12 + 6 unequal charges on the sphere S² with the inverse-cube repulsion 1/r³

18 classical particles lie on the unit sphere in ℝ³: 12 of kind A with charge q = 1 and 6 of kind B with charge q = 2. A pair at chord distance r has the energy qq′ times 1/r³. Enclose the lowest total energy E₀.

Bounds are rounded outwards (lower ones down, upper ones up). Unless stated otherwise, gaps come from the printed bounds, and shares of the gap are rounded so that they add up.

With t = x·y = 1 − r²/2, two unit charges have f(t) = 1/(2 − 2t)^(3/2). The zonal polynomials of S² are P₁ = t, P₂ = (3t² − 1)/2, P₃ = (5t³ − 3t)/2, P₄ = (35t⁴ − 30t² + 3)/8, … By the addition theorem, Σ_ij z_i z_j P_k(t_ij) ≥ 0 for any weights z.

First take z = q. Then any h = Σ c_k P_k ≤ f with c₁, c₂, … ≥ 0 gives E₀ ≥ [576c₀ − 36h(1)]/2, as Σq = 24 and Σq² = 36. That is the Delsarte–Yudin problem for M = 16 equal particles. If their low multipoles vanished, a particle's partners would have Σ t^j = M⟨t^j⟩ − 1, with the uniform average ⟨t^j⟩, that is −1, 4.3333, −1, 2.2, −1, 1.2857, … The best h of degree m touches f at the nodes t of their Gauss or Radau rule, with weights w, and proves 18 Σ w f. The table uses the unrounded t and w.
m | t (w) | f(t) | lower bound
1 | −1/15 (15) | 0.3209 | 86.6
2 | −1 (3.69), 5/21 (11.31) | 0.1250, 0.5316 | 116.5
3 | −0.617 (7.27), 0.450 (7.73) | 0.1720, 0.8674 | 143.2
4 | −1 (1.56), −0.374 (7.29), 0.534 (6.15) | 0.1250, 0.2194, 1.113 | 155.4
5 | −0.823 (3.53), −0.181 (6.21), 0.575 (5.26) | 0.1437, 0.2755, 1.277 | 160.90

A single h touches f at the same t for all pairs, whatever their charges. Instead give pairs of the kinds a and b their own h_ab = c_ab + Σ G_k[a, b] P_k ≤ f. If the matrices G_k are positive semidefinite, each multipole term T_k = ½ Σ_ij q_i q_j G_k[a_i, a_j] P_k(t_ij) is nonnegative, and E is a constant plus Σ_pairs qq′(f − h_ab) + Σ T_k. A certificate of degree 4, checked in interval arithmetic, is
h_AA = 0.8789 + 1.705 P₁ + 1.568 P₂ + 1.07 P₃ + 0.451 P₄
h_AB = 0.8237 + 1.465 P₁ + 1.244 P₂ + 0.747 P₃ + 0.268 P₄
h_BB = 0.7607 + 1.259 P₁ + 0.987 P₂ + 0.524 P₃ + 0.16 P₄
The G_k pass an exact positivity test, with determinants 0.00037, 8.0×10⁻⁵, 0.0027, 0.00034. The constant is qq′c_ab for each pair, less ½q² Σ_k G_k[a, a] for each particle:
E₀ ≥ 66 × 0.8789 + 144 × 0.8237 + 60 × 0.7607 − 6 × 4.794 − 12 × 2.93 = 158.3382.

Semidefinite programs give the best certificates. The middle columns are the dual optimum's nearest shell with at least 0.05 partners, as t (partners), and are uncertified.
degree | A around A | A around B | B around B | lower bound | seconds
1 | −0.025 (11) | −0.067 (12) | −0.111 (5) | 86.7 | 0.06
2 | 0.295 (7.72) | 0.237 (9.7) | 0.174 (3.41) | 117.0 | 0.1
4 | 0.616 (4.37) | 0.534 (4.88) | 0.436 (2.22) | 158.44 | 0.1
5 | 0.674 (3.27) | 0.579 (4.45) | 0.459 (1.82) | 165.88 | 0.1
7 | 0.68 (2.52) | 0.594 (5.12) | 0.475 (0.89) | 167.393 | 0.2
12 | 0.684 (2.47) | 0.595 (5.06) | 0.474 (0.91) | 167.633 | 0.5
20 | 0.684 (2.47) | 0.595 (5.06) | 0.475 (0.91) | 167.634 | 0.8

The best of 800 numerical descents (point group D3) has its nearest pairs in these ranges (up to four in a row).
pairs | t (partners) | energy of all such pairs
A around A | 0.7 to 0.69 (2.5), 0.11 to 0.05 (3), −0.08 (0.5), −0.27 (1) | 45.148
A around B | 0.61 to 0.56 (5), −0.02 to −0.04 (2), −0.14 (1), −0.39 (1) | 99.357
B around B | 0.5 (1), −0.2 to −0.21 (3), −0.89 (1) | 23.369
So 167.634 ≤ E₀ ≤ 167.874. Relative to the upper bound, the gap is 4.2% with a single h of degree 5, and with matrices 48% at degree 1, 30% at 2, 5.6% at 4, 1.2% at 5, 0.29% at 7, 0.14% at 12 and 0.14% at 20.

From unrounded values, the last gap comes from f − h on AB pairs (37%), f − h on AA pairs (27%), T₉ (11%), T₂ (9%) and other terms, each no larger (16% in all). In the degree-20 certificate, the top eigenvectors of G₁, G₂, …, times the charges, weight a B 1.63, 1.49, 1.31, 1.1, 0.83, 0.39, −0.84 times as much as an A, against the charge ratio 2.